The transverse-field Ising model on a polyhedron of 6 triangles, 2 quadrilaterals and 2 pentagons, at Γ = 2

With Pauli matrices on 10 sites, H = C − Γ Σ Xᵢ and C = Σ J ZᵢZⱼ over 18 bonds:
J = −1 on the path 1–2–…–10, 1–4, 1–5, 2–8, 2–9, 3–9, 4–6, 5–7, 6–10, 8–10
Bound the lowest energy E₀.

Bounds are rounded outwards (lower ones down, upper ones up), and the values g(b) are rounded down before they are summed. Errors come from the printed bounds.

C is least, −18, in 2 configurations, such as all up. So −18 − 10×2 = −38 ≤ E₀ ≤ −20, the energy with every X = 1. Give each site half of its bonds' energy, of size at most ½Σ|J|. Xᵢ anticommutes with that, so E₀ ≥ −4×√(2² + 1.5²) − 6×√(2² + 2²) ≥ −26.971.

No off-diagonal element is positive, so E₀ ≥ min Hψ/ψ over configurations, for any ψ > 0 (Barta). Take ψ = r^(C/2) with r = 0.772. If flipping site i raises C by 2bᵢ, then Hψ/ψ = Σ g(bᵢ) with g(b) = −b/2 − 2×0.772ᵇ, which is at least −2.711 at b = 4, −2.421 at 3, −2.192 at 2, −2.044 at 1, −2 at 0, −2.091 at −1, −2.356 at −2, −2.847 at −3, −3.631 at −4. The worst configuration at each value of C:
C | configurations | down spins of the worst | Hψ/ψ
−18 | 2 | {} | 6g(4) + 4g(3) ≥ −25.95
−12 | 8 | {1} | 3g(4) + 3g(3) + 3g(2) + g(−3) ≥ −24.819
−10 | 14 | {2} | 3g(4) + 2g(3) + 2g(2) + 2g(1) + g(−4) ≥ −25.078
−8 | 40 | {2,3} | 2g(4) + 2g(3) + 2g(2) + g(1) + g(0) + g(−1) + g(−2) ≥ −23.139
−6 | 72 | {1,3} | 2g(4) + 2g(3) + 2g(2) + 2g(0) + 2g(−3) ≥ −24.342
−4 | 96 | {1,6} | 2g(4) + g(3) + g(2) + 2g(1) + 2g(0) + g(−3) + g(−4) ≥ −24.601
−2 | 142 | {2,4} | 2g(3) + 4g(2) + 2g(−1) + 2g(−4) ≥ −25.054
0 | 192 | {1,3,7} | g(3) + 3g(2) + 3g(0) + 3g(−3) ≥ −23.538
2 | 208 | {1,3,6} | g(4) + g(2) + 2g(1) + 2g(0) + g(−2) + 2g(−3) + g(−4) ≥ −24.672
4 | 152 | {2,4,7} | g(3) + g(2) + 3g(0) + 2g(−1) + g(−3) + 2g(−4) ≥ −24.904
6 | 66 | {1,3,5,8} | g(2) + g(1) + g(0) + 2g(−1) + 3g(−2) + g(−3) + g(−4) ≥ −23.964
8 | 24 | {3,5,6,8} | g(1) + 2g(0) + g(−1) + 3g(−2) + 2g(−3) + g(−4) ≥ −24.528
10 | 8 | {1,3,6,8} | 2g(0) + 2g(−1) + 2g(−2) + 2g(−3) + 2g(−4) ≥ −25.85
So Barta's bound is E₀ ≥ −25.95.

The eigenvector certifies −23.94714 ≤ E₀ ≤ −23.94713. It has mean X ≈ 0.64, and weight ≈ 0.34 on the 2 minima of C. Optimized Barta and Rayleigh bounds, with sizes counted after symmetry, and errors from that upper end relative to the 3.94713 that it gains below −20:
  log ψ ∝ C (1 parameter): −25.921 (50%) and −23.525 (11%)
  a weight per bond (5 parameters): −25.659 (43%) and −23.535 (10%)
  + ZᵢZⱼ at distance 2 (12 parameters): −24.818 (22%) and −23.871 (1.9%)
  + all ZᵢZⱼ (15 parameters): −24.599 (17%) and −23.886 (1.5%)
  + any function of each bᵢ (20 parameters): −24.202 (6.5%) and −23.925 (0.56%)
Minimizing ⟨H⟩ subject only to ⟨O†O⟩ ≥ 0 needs no enumeration. It gives −24.472 (13%; 48 moments) with O spanned by 1 and single Paulis, −24.472 (13%; 115 moments) with bond ZZ too and −24.019 (1.8%; 798 moments, 0.7 s) with all bond strings.

The two simple lower bounds at other fields, each retuned:
Γ | anticommutation ≥ | r | Barta ≥ | E₀ ≤
0.25 | −18.18 | 0.43 | −18.14 | −18.08
1 | −20.63 | 0.637 | −20.03 | −19.42
3 | −35.05 | 0.8387 | −33.99 | −31.97
10 | −101.64 | 0.9499 | −101.14 | −100.47